One electron on the bare nuclei of C₄H₆O₂S (SMILES O=C(O)C1(S)CC1)

The 13 nuclei of C₄H₆O₂S are fixed by this idealized Z-matrix, in bohr and degrees:
O1
C2 O1 2.3
O3 C2 2.55 O1 122
C4 C2 2.8 O1 124 O3 180
S5 C4 3.35 C2 114 O1 75
C6 C4 2.85 C2 120 O1 −140
C7 C6 2.85 C4 60 C2 105
H8 O3 1.85 C2 104 O1 0
H9 S5 2.55 C4 97 C2 −50
H10 C6 2.05 C4 118 C7 −110
H11 C6 2.05 C4 119 C7 110
H12 C7 2.05 C4 119 C6 −105
H13 C7 2.05 C4 118 C6 110
One nonrelativistic electron in ℝ³ has H = −½Δ − Σ Zᵢ/rᵢ in atomic units. We enclose the deepest levels of this ion, C₄H₆O₂S⁶¹⁺.

Bounds are rounded outwards (lower ones down, upper ones up). Percentages come from the printed numbers.

Near a nucleus Z, the other 12 attract by Φ + U₁ + U₂ + …, where the multipole Uₗ has the angular mean square (Mₗrˡ)²/(2l+1), so M₁ is the field. Its 1s level should be near e = −Z²/2 − Φ. Distances are shown rounded, but all sums use them unrounded.
S5: Φ = 8/6.30 + 6/5.17 + 8/6.75 + 6/3.35 + 6/5.28 + 6/5.37 + 1/8.12 + 1/2.55 + 1/6.97 + 1/5.47 + 1/5.62 + 1/7.10 ≈ 8.823, so e ≈ −136.823. The fields, 0.53 from C4, 0.22 from C2, 0.22 from C6, 0.21 from C7 and 8 more, combine to M₁ = 1.48; M₂ = 0.247 and M₃ = 0.065.

Cutting space into disjoint balls and their exterior, with Neumann conditions, lowers every level. For a nucleus alone in a ball of radius d, the slopes of hydrogen's regular s and p solutions at Zd give floors, in units of Z²: S (d = 0.9) has its first two levels above −0.501×256 and −0.127×256; O (d = 0.6) has no level under −0.509×64; C (d = 0.7) has no level under −0.522×36; H (d = 0.5) has no level under −3.056. In O1's ball the others attract by at most Σ Z/(distance − 0.6) ≈ 6/1.7 + 8/3.64 + 6/3.91 + 16/5.70 + 6/6.28 + 6/5.37 + 1/3.62 + 1/4.79 + 1/6.72 + 1/8.03 + 1/6.86 + 1/5.20, which rounds up to 13.3. The exterior's potential is harmonic, so it is lowest on some ball's surface. For each ball, here are that attraction, the floors under its first two levels, and the floor under the potential on its surface.
ball | others | first | second | surface
O1, O3 | 13.3 | −45.9 | – | −26.7
C2 | 20.1 | −38.9 | – | −28.7
C4 | 20.3 | −39.1 | – | −28.9
S5 | 11.0 | −139.3 | −43.6 | −28.8
C6 | 15.9 | −34.7 | – | −24.5
C7 | 15.8 | −34.6 | – | −24.4
H9 (the worst H) | 16.1 | −19.2 | – | −18.1
So at most one level lies under ρ = −45.9, set by O1's first level, and the ground energy is at least −139.3, against −1922 for the united atom. The balls tried give no ρ a full hartree above the 1s levels of C and O, so those aren't enclosed.

With that count, Temple's lower bound lies about σ²/(−45.9 − e) under the energy of a trial function with variance σ². A plain 1s has σ² ≈ M₁²/Z² + 9M₂²/2Z⁴ + 45M₃²/Z⁶. The factor 1 + Σ Uₗ(1/(lZ²) + r/((l+1)Z)), over l ≤ L, cancels those multipoles and gains about 9M₁²/4Z⁴ + 15M₂²/2Z⁶ + 525M₃²/8Z⁸.
S5: σ² ≈ 1.48²/256 + 0.247²/14564 + 0.065²/372827 ≈ 0.0086, and with every remainder bounded it is at most 0.0086, costing 0.0086/90.9 = 9.5×10⁻⁵. Polarizing gains 7.5×10⁻⁵ + 2.7×10⁻⁸ + 6.5×10⁻¹¹, and leaves σ² ≤ 4.8×10⁻⁶, 5.4×10⁻⁸, 4.1×10⁻⁸ for L = 1, 2, 3.

Temple's and Ritz's bounds take 0.1 s of interval arithmetic. The table has the level's enclosure without polarization, its widths before rounding as L grows, and the best enclosure.
level | near | L=0 | widths at L=1, 2, 3 | best | width/Φ
1 | S5 | [−136.823023, −136.822927] | 5×10⁻⁸, 5×10⁻¹⁰, 4×10⁻¹⁰ | [−136.823003212, −136.823003210] | 2×10⁻⁸%

To more digits S5's e is in [−136.8229278, −136.8229277], so level 1 lies between 7.54×10⁻⁵ and 7.56×10⁻⁵ below it. The balls' −139.3 was 1.8% too low.